Boundary terms in a cluster bound for the Kondo lattice model on the chain at n = 7/8

Spin-½ electrons move on an infinite one-dimensional lattice. Each site i also has a localized spin ½, labelled i′. The bonds are j–(j+1). Each site has two bonds.

  H = −Σ_bonds t T_ij + Σ_sites J_K S_i·S_i′,

with T_ij = Σ_σ (c†_iσ c_jσ + h.c.), n_i = n_i↑ + n_i↓ and S_i the spin at i. Here t = 1 and J_K = 1.5. There are n = 7/8 electrons per site, and e is the ground-state energy per site.

Take 4 consecutive sites, numbered 1 to 4. Which equalities between the means of equivalent operators raise its lower bound on e most, starting from equal weights?

Bounds are rounded outwards (lower ones down, upper ones up). Gaps and percentages come from the printed numbers.

Averaging a ground state over the lattice's symmetries keeps its energy and gives equivalent terms equal means. So if a cluster operator h has the same total coefficient, for each type of term, as one cell of H − μ Σ n_i, then e − 0.875μ = ⟨h⟩, which is at least the lowest level λ of h over all sectors of particle number and Sᶻ. Each bound has its own best μ, and a cluster's means refer to a mixture of the lowest states of h with the right density. The cluster has the bonds 12 23 34. Equal weights give
  h = −(1/3)(T_12 + T_23 + T_34) + 0.375(S_1·S_1′ + S_2·S_2′ + S_3·S_3′ + S_4·S_4′) − μ[0.25(n_1 + n_2 + n_3 + n_4)],
and e ≥ −1.6564 at μ ≈ −0.76. The largest sector has 346 states. Some of the means that should agree are (uncertified)
  S_1·S_1′ −0.455, S_2·S_2′ −0.259;
  T_12 1.187, T_23 0.988.

Upper bounds come from trial states. Uncorrelated sites, filled at random so as to minimize just the on-site terms, have energy −63/64. A Fermi sea among frozen local spins (hardly any net spin) gives e ≤ −1.2983. Matrix-product states of bond dimension 16, 40 and 100 give e ≤ −1.5042, −1.5080 and −1.5084. A gap is the distance from a lower bound to −1.5084, relative to the energy −63/64 + 1.5084 ≈ 0.5240 gained over the uncorrelated sites.

If operators F and G are equivalent in the lattice, a multiple of F − G may be added to h, and the best one forces ⟨F⟩ = ⟨G⟩. Below, operators are averaged over the permutations generated by (1 4)(2 3). We write Y_ij = Σ_σ (c†_iσ c_jσ + h.c.)(n_i,−σ − n_j,−σ)² and S_ij = ½ c†_i σ c_j + h.c. (σ being the Pauli matrices). For the five types of operator whose means disagree most, among simple ones on up to three orbitals, imposing just the most violated relation gives
  Y_12 − Y_23, with mean 0.277: e ≥ −1.6510;
  S_2′·S_3′ − S_1′·S_2′, with mean 0.268: e ≥ −1.6538;
  n_2 S_2′·S_3′ − n_2 S_1′·S_2′, with mean 0.241: e ≥ −1.6536;
  T_12 − T_23, with mean 0.199: e ≥ −1.6530;
  n_1 S_2′·S_3′ − n_2 S_3′·S_4′, with mean 0.198: e ≥ −1.6538.
Each step below makes such trials and keeps the best, reoptimizing all coefficients.
step | F | G | ⟨F⟩, ⟨G⟩ before | both after | lower bound | its rise as a share of the starting gap
1 | Y_12 | Y_23 | 0.898, 0.621 | 0.783 | −1.6510 | 3.6%
2 | n_1 S_3·S_3′ | n_2 S_4·S_4′ | −0.220, −0.431 | −0.329 | −1.6109 | 27%
3 | n_1 S_2·S_2′ | n_2 S_1·S_1′ | −0.262, −0.365 | −0.267 | −1.5816 | 20%
4 | n_2 T_34 | n_1 T_23 | 0.966, 0.797 | 0.870 | −1.5752 | 4.3%
5 | n_2 S_1′·S_3 | n_2 S_1·S_3′ | −0.036, −0.071 | −0.038 | −1.5743 | 0.6%
6 | n_2 S_1′·S_2′ | n_1 S_1′·S_2′ | −0.198, −0.249 | −0.209 | −1.5705 | 2.6%
7 | S_2·S_2′ | S_1·S_1′ | −0.324, −0.361 | −0.332 | −1.5678 | 1.8%
8 | S_2′·S_23 | S_2′·S_12 | −0.035, −0.107 | −0.070 | −1.5630 | 3.2%
9 | S_2′·S_34 | S_1′·S_23 | 0.064, 0.037 | 0.045 | −1.5613 | 1.1%
10 | n_2 S_1·S_1′ | n_2 S_3·S_3′ | −0.273, −0.289 | −0.280 | −1.5593 | 1.4%
11 | S_2′·S_3′ | S_1′·S_2′ | −0.191, −0.268 | −0.235 | −1.5587 | 0.4%
12 | S_2·S_34 | S_1·S_23 | −0.047, −0.054 | −0.049 | −1.5582 | 0.3%

At step 3 the largest mismatch, 0.152 between S_1′·S_12 and S_2′·S_12, would have gained 0.0148, against 0.0293 for the one kept. Steps 1, 2, 3, 4, 5, 6, 8, 9, 10, 11 and 12 bring in operators that h did not contain. Rounded to three decimals, which removes step 1, the final certificate, at μ = −0.712, adds to h
  0.037(n_1 S_3·S_3′ − n_2 S_4·S_4′) + 0.255(n_1 S_2·S_2′ − n_2 S_1·S_1′) + 0.153(n_2 T_34 − n_1 T_23) + 0.07(n_2 S_1′·S_3 − n_2 S_1·S_3′) + 0.123(n_2 S_1′·S_2′ − n_1 S_1′·S_2′) + 0.654(S_2·S_2′ − S_1·S_1′) + 0.124(S_2′·S_23 − S_2′·S_12) + 0.175(S_2′·S_34 − S_1′·S_23) + 0.281(n_2 S_1·S_1′ − n_2 S_3·S_3′) + 0.02(S_2′·S_3′ − S_1′·S_2′) + 0.114(S_2·S_34 − S_1·S_23).
With 0, 1, 2, … electrons the lowest levels are about −0.02, −0.79, −0.908, −0.935, −0.935, −0.86, −0.76, 0.17, 1.41. The proved minimum gives e ≥ −0.9354 − 0.712 × 0.875 = −1.5584. A separate certificate, not shown, has less rounded coefficients, and its own minimum over all particle numbers gives −1.5582.

Optimizing the weights of H's terms imposes 3 relations and gives −1.5924. Whole families (on any orbitals, primed or not), with d_i = n_i↑ n_i↓, P_ij = c†_i↑ c†_i↓ c_j↓ c_j↑ + h.c., X_ij = Σ_σ (c†_iσ c_jσ + h.c.) n_i,−σ and R_kij = c†_k↑ c†_k↓ (c_i↓ c_j↑ + c_j↓ c_i↑) + h.c., add to that:
family | more relations | lower bound | share of that gap closed
+ n_k S_i·S_j | 14 | −1.5610 | 37%
+ d_k S_i·S_j | 14 | −1.5661 | 31%
+ S_k·S_ij | 5 | −1.5672 | 30%
+ X_ij | 3 | −1.5783 | 17%
+ n_i d_j | 3 | −1.5848 | 9.0%
+ S_i·S_j | 5 | −1.5890 | 4.0%
+ d_i | 1 | −1.5912 | 1.4%
+ d_k T_ij | 1 | −1.5917 | 0.8%
+ Y_ij | 1 | −1.5919 | 0.6%
+ n_i n_j | 1 | −1.5920 | 0.5%
+ P_ij | 1 | −1.5921 | 0.4%
+ R_kij | 1 | −1.5923 | 0.1%
+ the families on up to two orbitals together | 16 | −1.5710 | 25%
+ the families on up to three orbitals together | 52 | −1.5557 | 44%
The first eight families' largest mismatches at the optimized weights are n_2 S_1′·S_2′ −0.228 against n_1 S_1′·S_2′ −0.321; d_2 S_1′·S_2′ −0.044 against d_1 S_1′·S_2′ −0.087; S_1′·S_12 0.026 against S_2′·S_12 −0.174; X_12 0.486 against X_21 0.375; n_1 d_2 0.049 against n_2 d_1 0.026; S_1′·S_2′ −0.269 against S_2′·S_3′ −0.303; d_1 0.125 against d_2 0.113; d_1 T_23 0.099 against d_2 T_34 0.085.
The families d_i d_j and n_k T_ij, with two relations in all, gain next to nothing alone and have no row. The last row took 3 s from a warm start, and the twelve chosen relations reach 98% of its gain over their starting point.

The gap 0.0473 of the best bound splits among the terms of H by the difference of their uncertified means:
term | coefficient per site | mean in the bound | in the best trial state | part of the gap
S_i·S_i′ | 1.5 | −0.33252 | −0.40006 | −0.1013
T_ij | −1 | 1.05689 | 0.90834 | 0.1486

Result: −1.5557 ≤ e ≤ −1.5084, a gap of 9.0%. The lower bound comes from adding the families on up to three orbitals together, by a separate certificate that is not shown. The best mean-field energy found, −1.2983, is too high by 0.2101 to 0.2574.